Lower bounds from spin-reflection positivity for a C₁₂H₁₂ hydrocarbon with one square in the Hubbard model

The molecule is C₁₂H₁₂, with the SMILES C=CC(=C)C=C(C=C)C1=CC=C1. Its 12 carbons, numbered in that order, have one π orbital each, and the 12 bonds are 1–2–3–4, 5–6–7–8, 9–10–11–12, 3–5, 6–9 and 9–12. The Hamiltonian is H = −t Σ hᵢⱼ + U Σ nᵢ↑nᵢ↓, where hᵢⱼ = Σσ (c†ᵢσ cⱼσ + h.c.) hops along a bond. Here t = 1 and U = 3, so energies are in units of t.

E(M) is the lowest energy of this finite lattice model with 12 π electrons and Sᶻ = M, that is, with total spin at least M. We certify these energies and the spin gap.

Bounds are rounded outwards (lower ones down, upper ones up), unless marked ≈. Differences and percentages come from the printed numbers, and errors marked < are rounded up.

Atoms 1, 3, 6, 8, 10 and 12 form one sublattice, against six in the other, and we start from half the difference, M = 0. Exchange particles and holes for the down spins, with a sign on one sublattice. A state becomes a 924×924 matrix W, indexed by the occupations a of six up electrons and b of six down holes. H acts as L(W) = TW + WT + D∘W, where T is the spinless hopping, ∘ multiplies entries, and D(a, b) = 18 − 3a·b. The cross term is minus a Gram matrix.

Replacing a Hermitian W by |W| can't raise that term and changes no other, so some lowest state has W₀ ⪰ 0 (Lieb). If W ≻ 0 and L(W) ⪰ eW, then E(0) tr(W₀W) = tr(W₀L(W)) ≥ e tr(W₀W). This matrix form of Barta's bound needs only 924×924 factorizations for 853,776 amplitudes. The Hückel levels are ±2.298, ±1.894, ±1.473, ±0.821, ±0.537 and 0 (twice). W = 1 has L(W) = 2T, so the lowest six give e ≈ 2×(−7.023) = −14.046. The best determinant found gives −6.78135 and a converged Lanczos vector −7.86020. Errors below are measured from the latter, as shares of the correlation energy between the two, 1.07885.

The matrix exp(−βT) is a projected spin-density-wave state, and multiplying its entries by exp(−gD), a Gutzwiller factor, keeps it positive. With tr W² = 1 and δ = 10⁻⁷ added to the diagonal, the largest e and the Rayleigh quotient bracket E(0) (a dash is below −100):

β | g = 0 | g = 0.05 | g = 0.1 | g = 0.2 | g = 0.3
0.3 | [−9.9, −5.5] | [−10.3, −5.0] | [−10.7, −4.5] | [−11.3, −3.6] | [−11.9, −2.8]
0.5 | [−12.0, −6.7] | [−9.0, −6.5] | [−9.4, −6.2] | [−10.2, −5.3] | [−11.0, −4.2]
0.7 | [−42, −7.02] | [−13.7, −7.13] | [−8.63, −7.02] | [−9.5, −6.3] | [−10.3, −5.3]
1.5 | [–, −6.3] | [−49, −7.04] | [−20, −7.46] | [−8.9, −7.58] | [−9.4, −6.94]
3 | [–, −5.7] | [−67, −6.6] | [−32, −7.24] | [−16.6, −7.65] | [−13.6, −7.22]
10 | [–, −5.6] | [−99, −6.4] | [−62, −7.10] | [−40, −7.57] | [−41, −7.19]

The best lower bound here, at β = 0.7 and g = 0.1, errs by 71%, and the best upper bound, at β = 3 and g = 0.2, by 19%. The latter state's own lower bound is worse than that of W = 1. Lanczos vectors grown from W = 1 needn't be positive, so δ is tuned for their lower bounds.

steps | least eigenvalue of W | δ | E(0) ≥ | error | E(0) ≤ | error
4 | −0.02 | 0.03 | −9.69 | 170% | −6.525 | 124%
8 | −0.009 | 0.1 | −9.48 | 150% | −7.606 | 24%
12 | −0.008 | 0.1 | −11.39 | 327% | −7.827 | 3.1%
16 | −0.002 | 0.03 | −11.10 | 300% | −7.8556 | 0.43%
24 | −6×10⁻⁵ | 3×10⁻⁴ | −8.17 | 29% | −7.86015 | 0.0046%
32 | −10⁻⁵ | 10⁻⁴ | −8.16 | 28% | −7.86020 | <0.0010%

After 94 Lanczos steps, W's eigenvalues begin 0.557, 0.557, 0.217, 0.217 and 0.179, and two of the 924 are below 10⁻⁷. With δ = 10⁻⁹ it proves −7.86021 ≤ E(0) ≤ −7.86020, in 15 s. Other sectors go the same way.

M | size of W | free electrons | E(M) ≥ | E(M) ≤ | E(M) − E(M − 1)
0 | 924 | −14.046 | −7.8603 | −7.8602 | –
1 | 792 | −14.046 | −7.7026 | −7.7025 | [0.1576, 0.1578]
2 | 495 | −12.972 | −7.0939 | −7.0938 | [0.6086, 0.6088]
3 | 220 | −11.330 | −6.2809 | −6.2808 | [0.8129, 0.8131]
4 | 66 | −8.384 | −4.6412 | −4.6411 | [1.6396, 1.6398]
5 | 12 | −4.596 | −2.5366 | −2.5365 | [2.1045, 2.1047]
6 | 1 | 0.000 | 0.0000 | 0.0000 | [2.5365, 2.5366]

So the ground state is a singlet, and the lowest state of higher spin is 0.1576 to 0.1578 above it, against 0.000 for free electrons.